Density-matrix conditions for a seven-site cluster with 10 bonds in the attractive Hubbard model

The seven sites have one orbital each, and the 10 bonds are 1–2–3–4–5–6, 1–4, 1–6, 2–4, 2–5 and 3–7. The Hamiltonian is H = −t Σ hᵢⱼ + U Σ nᵢ↑nᵢ↓, where hᵢⱼ = Σσ (c†ᵢσ cⱼσ + h.c.) hops along a bond. Here t = 1 and U = −2, so energies are in units of t.

We bound E₀, the lowest energy of this finite lattice model with six electrons and any spin, by minimizing ⟨H⟩ under conditions that every two-electron density matrix obeys. The dual solutions are verified in interval arithmetic.

Bounds are rounded outwards (lower ones down, upper ones up, after a tiny safety margin that can shift even round values). Gaps, gains and their percentages come from the printed numbers, and those marked ≤ are rounded up.

The one-electron levels are −3.223, −1.153, −0.195, 0, 1, 1.127 and 2.444, so six free electrons close a shell below a gap of 0.195. The best determinant found gives E₀ ≤ −12.3314 and a Lanczos vector of spin 0 over 1225 determinants gives E₀ ≤ −12.5998, a correlation energy of 0.2684.

Averaged over spin rotations and the four permutations of the sites that preserve H, the one- and two-electron density matrices have 287 distinct entries, which fix ⟨H⟩ and are tied by ⟨Σnᵢ⟩ = 6 and ⟨c†c(Σnᵢ − 6)⟩ = 0. Condition D asks for ⟨A†A⟩ ≥ 0 for every combination A of products cc, which gives blocks of 28 singlet and 21 triplet pairs. Alone, it lets all 15 electron pairs take the ground state of two electrons with the one-body terms divided by 5. That energy is at least −2.3310 for a singlet and −0.8752 for a triplet, so E₀ ≥ 15×(−2.3310) = −34.9650. This puts 3.96 electrons in one orbital.

Q does the same for c†c†, and G for c†c less a constant, with 49 charge and 49 spin operators. T1 and T2 ask for ⟨A†A + AA†⟩ ≥ 0 with A made of ccc or of c†cc, in which three-electron terms cancel; T2 has 343 spin-½ and 147 spin-3/2 operators. Symmetry splits the blocks further.

conditions | largest block | seconds | E₀ ≥ | gap/correlation energy
DQ | 17 | 0.1 | −31.395 | 7003%
DG | 27 | 0.1 | −12.6862 | 32%
DQG | 27 | 0.2 | −12.6612 | 23%
DQG + T1 | 50 | 0.4 | −12.6384 | 14%
DQG + T2 terms within a bond | 32 | 0.2 | −12.6609 | 23%
DQG + T2 terms on any two sites | 71 | 0.4 | −12.6397 | 15%
DQG + T1 + T2 | 155 | 2.9 | −12.6064 | 2.5%

The optima found violate the missing conditions by these lowest eigenvalues, for A with a unit vector of coefficients over distinct products of spin orbitals.

optimum | Q (singlet, triplet) | G (charge, spin) | T1 (spin ½, 3/2) | T2 (spin ½, 3/2)
D | −1.4, −1.4 | −3.6, −7.9 | −1.7, −1.6 | −7.9, −7.9
DQ | imposed | −2.0, −2.0 | −0.49, −0.49 | −2.0, −2.0
DG | −0.018, −0.0022 | imposed | −0.018, −0.0080 | −0.029, −0.013
DQG | imposed | imposed | −0.014, −0.0053 | −0.018, −0.011
DQG + T1 | imposed | imposed | imposed | −0.0074, −0.0042

A most violated T2 operator at the DQG optimum has 7%, 41% and 52% of its weight on one, two and three sites. Of the 0.0548 that T1 and T2 gain together, T1 alone brings 42% and T2 within bonds 1%. Taking one block out of DQG lowers its unrounded bound by 18.544 for G's spin block, 0.024 for Q's singlets, 0.021 for D's singlets and 0.015 for G's charge block, and by under 0.001 for D's triplets or Q's triplets. Some of the uncertified optimal moments compare with the symmetry-averaged trial state's as follows.

moment | DQ | DQG | all five | trial state
⟨n₁⟩ | 0.876 | 0.469 | 0.430 | 0.417
⟨n₂⟩ | 0.804 | 0.688 | 0.696 | 0.698
⟨n₃⟩ | 0.829 | 0.825 | 0.809 | 0.804
⟨n₆⟩ | 0.888 | 1.468 | 1.506 | 1.518
⟨n₇⟩ | 0.924 | 1.393 | 1.434 | 1.446
⟨n₁↑n₁↓⟩ | 2.154 | 0.115 | 0.088 | 0.081
⟨n₂↑n₂↓⟩ | 1.983 | 0.175 | 0.168 | 0.167
⟨n₃↑n₃↓⟩ | 2.048 | 0.244 | 0.228 | 0.225
⟨n₆↑n₆↓⟩ | 2.195 | 0.611 | 0.624 | 0.630
⟨n₇↑n₇↓⟩ | 2.302 | 0.577 | 0.593 | 0.598
⟨h₁₂⟩ | 0.180 | 0.638 | 0.640 | 0.640
⟨h₁₆⟩ | 0.202 | 0.935 | 0.938 | 0.939
⟨h₂₃⟩ | 0.181 | 0.753 | 0.747 | 0.744
⟨h₂₄⟩ | 0.090 | 1.301 | 1.332 | 1.339
⟨h₃₇⟩ | 0.184 | 1.409 | 1.429 | 1.436
⟨S₁·S₂⟩ | −0.011 | −0.033 | −0.036 | −0.036
⟨S₁·S₆⟩ | −0.013 | −0.067 | −0.071 | −0.072
⟨S₂·S₃⟩ | −0.010 | −0.044 | −0.047 | −0.048
⟨S₂·S₄⟩ | −0.001 | −0.121 | −0.130 | −0.132
natural occupation 2 | 0.984 | 1.938 | 1.942 | 1.946
natural occupation 3 | 0.984 | 1.804 | 1.870 | 1.891
natural occupation 4 | 0.984 | 0.147 | 0.090 | 0.076
natural occupation 5 | 0.786 | 0.088 | 0.079 | 0.071

As the electron number N varies, the first three rungs give these lower bounds.

N | best determinant | trial spin | E₀ ≤ | DQ | DG | DQG | last gap/correlation energy
2 | −6.84476 | 0 | −6.93328 | −6.93329 | −6.93329 | −6.93329 | ≤0.02%
3 | −8.172 | 1/2 | −8.293 | −10.030 | −8.351 | −8.348 | 45%
4 | −10.012 | 0 | −10.312 | −15.057 | −10.344 | −10.339 | 9.0%
5 | −10.794 | 1/2 | −11.082 | −22.249 | −11.437 | −11.407 | 113%
6 | −12.3314 | 0 | −12.5998 | −31.395 | −12.6862 | −12.6612 | 23%
7 | −12.743 | 1/2 | −13.045 | −42.001 | −13.631 | −13.531 | 161%
8 | −14.168 | 0 | −14.503 | −33.758 | −14.593 | −14.540 | 11%